Solvable potentials from below for a three-term power-law potential in two dimensions

(a) A particle in two dimensions has H = −∇² + V with V = r²/4 + r/2 − 2/r (ħ²/2m = 1). E₀ < E₁ < … are its levels with angular momentum ℓ = 2. Bound the first levels from below, each by its own solvable potential, and enclose the spacing E₁ − E₀.
(b) As in (a), with V = 2r² + r/2 − 2/r.

Bounds are rounded outwards (lower ones down, upper ones up). Percentages and bounds on E₁ − E₀ come from the rounded numbers as printed.

(a) Writing ψ = r²e^(2iθ)f(r) makes f a radial function in 6 dimensions, with ∇²f = f″ + 5f′/r and weight r⁵.

By the min–max principle, V ≥ V₀ + C everywhere puts each level at least C above the matching level of V₀. The best V₀ can differ for each n.

Level n = 0. The isotonic potential V₀ = r²/4 − 3/r² has levels eₙ = (1/2)(4n + 4). Since
  r²(V − V₀ − 7/10) = r³/2 − 7r²/10 − 2r + 3 = (r − 7/4)²(r/2 + 29/32) + (23/160)(r − 5/4)² ≥ 0
min–max gives E₀ ≥ 2 + 7/10.

Level n = 1. The isotonic potential V₀ = r²/4 − 3/r² has levels eₙ = (1/2)(4n + 4). Since
  r²(V − V₀ − 2/3) = r³/2 − 2r²/3 − 2r + 3 = (1/2)r(r − 2)² + (4/3)(r − 3/2)² ≥ 0
min–max gives E₁ ≥ 4 + 2/3 = 14/3.

Level n = 2. With the same comparison to V₀ = r²/4 − 3/r², min–max gives E₂ ≥ 6 + 2/3 = 20/3.

Upper bounds. The eigenvalues of H on any two-dimensional subspace, its Ritz values, lie above E₀ and E₁ in turn. Take φ = r^(5/2) e^(−5r/2) and the orthogonal χ = (r − 11/5)φ. Matrix elements are taken as (g, Hh) = ∫(g′h′ + Vgh). Averaging over the normalized φ², ⟨rⁿ⁺¹⟩/⟨rⁿ⟩ = (n + 11)/5, so ⟨1/r²⟩ = 5/18, ⟨1/r⟩ = 1/2, ⟨r⟩ = 11/5, ⟨r²⟩ = 132/25, ⟨r³⟩ = 1716/125 and ⟨r⁴⟩ = 24024/625. Then
  (φ, Hφ) = ⟨r²/4 + r/2 + 25/4 − 29/(2r) + 25/(4r²)⟩ = 33/25 + 11/10 + 25/4 − 29/4 + 125/72 = 5681/1800
  (φ, Hχ) = ⟨r³/4 − r²/20 + 103r/20 − 123/4 + 813/(20r) − 55/(4r²)⟩ = 429/125 − 33/125 + 1133/100 − 123/4 + 813/40 − 275/72 = 1141/4500
  (χ, Hχ) = ⟨r⁴/4 − 3r³/5 + 263r²/50 − 2229r/50 + 1173/10 − 2717/(25r) + 121/(4r²)⟩ = 6006/625 − 5148/625 + 17358/625 − 24519/250 + 1173/10 − 2717/50 + 605/72 = 109457/45000
  ‖χ‖² = ⟨r² − 22r/5 + 121/25⟩ = 132/25 − 242/25 + 121/25 = 11/25
The Ritz values solve (E − 5681/1800)(E − 109457/19800) = 1301881/8910000, so E₀ ≤ 14329/3300 − √((23483/19800)² + 1301881/8910000) < 3.10 and E₁ ≤ 14329/3300 + √((23483/19800)² + 1301881/8910000) < 5.59.

So 2.70 ≤ E₀ ≤ 3.10 and 4.66 ≤ E₁ ≤ 5.59, which gives 1.56 ≤ E₁ − E₀ ≤ 2.89. Numerically (not certified) the levels are 3.038, 5.463 and 7.793, so the lower bounds 2.70, 4.66 and 6.66 miss by 14%, 33% and 47% of the first spacing.

(b) Level n = 0. The isotonic potential V₀ = 49r²/25 − 36/(25r²) has levels eₙ = (7/5)(4n + 26/5). Since
  r²(V − V₀ + 1/25) = r⁴/25 + r³/2 + r²/25 − 2r + 36/25 = (r − 1)²(r²/25 + 29r/50 + 63/200) + (169/200)(r − 15/13)² ≥ 0
min–max gives E₀ ≥ 182/25 − 1/25 = 181/25.

Level n = 1. The isotonic potential V₀ = 49r²/25 − 36/(25r²) has levels eₙ = (7/5)(4n + 26/5). Since
  r²(V − V₀ + 1/20) = r⁴/25 + r³/2 + r²/20 − 2r + 36/25 = (r − 1)²(r²/25 + 29r/50 + 69/100) + (12/25)(r − 5/4)² ≥ 0
min–max gives E₁ ≥ 322/25 − 1/20 = 1283/100.

Level n = 2. The isotonic potential V₀ = 19881r²/10000 − 14079/(10000r²) has levels eₙ = (141/100)(4n + 261/50). Since
  r²(V − V₀ + 1/6) = 119r⁴/10000 + r³/2 + r²/6 − 2r + 14079/10000 = (r − 1)²(119r²/10000 + 2619r/5000 + 8549/7500) + (1/16)(r − 2)² + 89r/15000 + 541/30000 ≥ 0
min–max gives E₂ ≥ 93201/5000 − 1/6 = 277103/15000.

Upper bounds. Take φ = r^(5/2) e^(−4r) and the orthogonal χ = (r − 11/8)φ. Averaging over the normalized φ², ⟨rⁿ⁺¹⟩/⟨rⁿ⟩ = (n + 11)/8, so ⟨1/r²⟩ = 32/45, ⟨1/r⟩ = 4/5, ⟨r⟩ = 11/8, ⟨r²⟩ = 33/16, ⟨r³⟩ = 429/128 and ⟨r⁴⟩ = 3003/512. Then
  (φ, Hφ) = ⟨2r² + r/2 + 16 − 22/r + 25/(4r²)⟩ = 33/8 + 11/16 + 16 − 88/5 + 40/9 = 5513/720
  (φ, Hχ) = ⟨2r³ − 9r²/4 + 245r/16 − 48 + 39/r − 275/(32r²)⟩ = 429/64 − 297/64 + 2695/128 − 48 + 156/5 − 55/9 = 1187/5760
  (χ, Hχ) = ⟨2r⁴ − 5r³ + 589r²/32 − 9351r/128 + 114 − 2101/(32r) + 3025/(256r²)⟩ = 3003/256 − 2145/128 + 19437/512 − 102861/1024 + 114 − 2101/40 + 605/72 = 108893/46080
  ‖χ‖² = ⟨r² − 11r/4 + 121/64⟩ = 33/16 − 121/32 + 121/64 = 11/64
The Ritz values solve (E − 5513/720)(E − 108893/7920) = 1408969/5702400, so E₀ ≤ 1766/165 − √((4825/1584)² + 1408969/5702400) < 7.62 and E₁ ≤ 1766/165 + √((4825/1584)² + 1408969/5702400) < 13.79.

So 7.24 ≤ E₀ ≤ 7.62 and 12.83 ≤ E₁ ≤ 13.79, which gives 5.21 ≤ E₁ − E₀ ≤ 6.55. Numerically (not certified) the levels are 7.514, 13.507 and 19.421, so the lower bounds 7.24, 12.83 and 18.47 miss by 4.6%, 11% and 16% of the first spacing.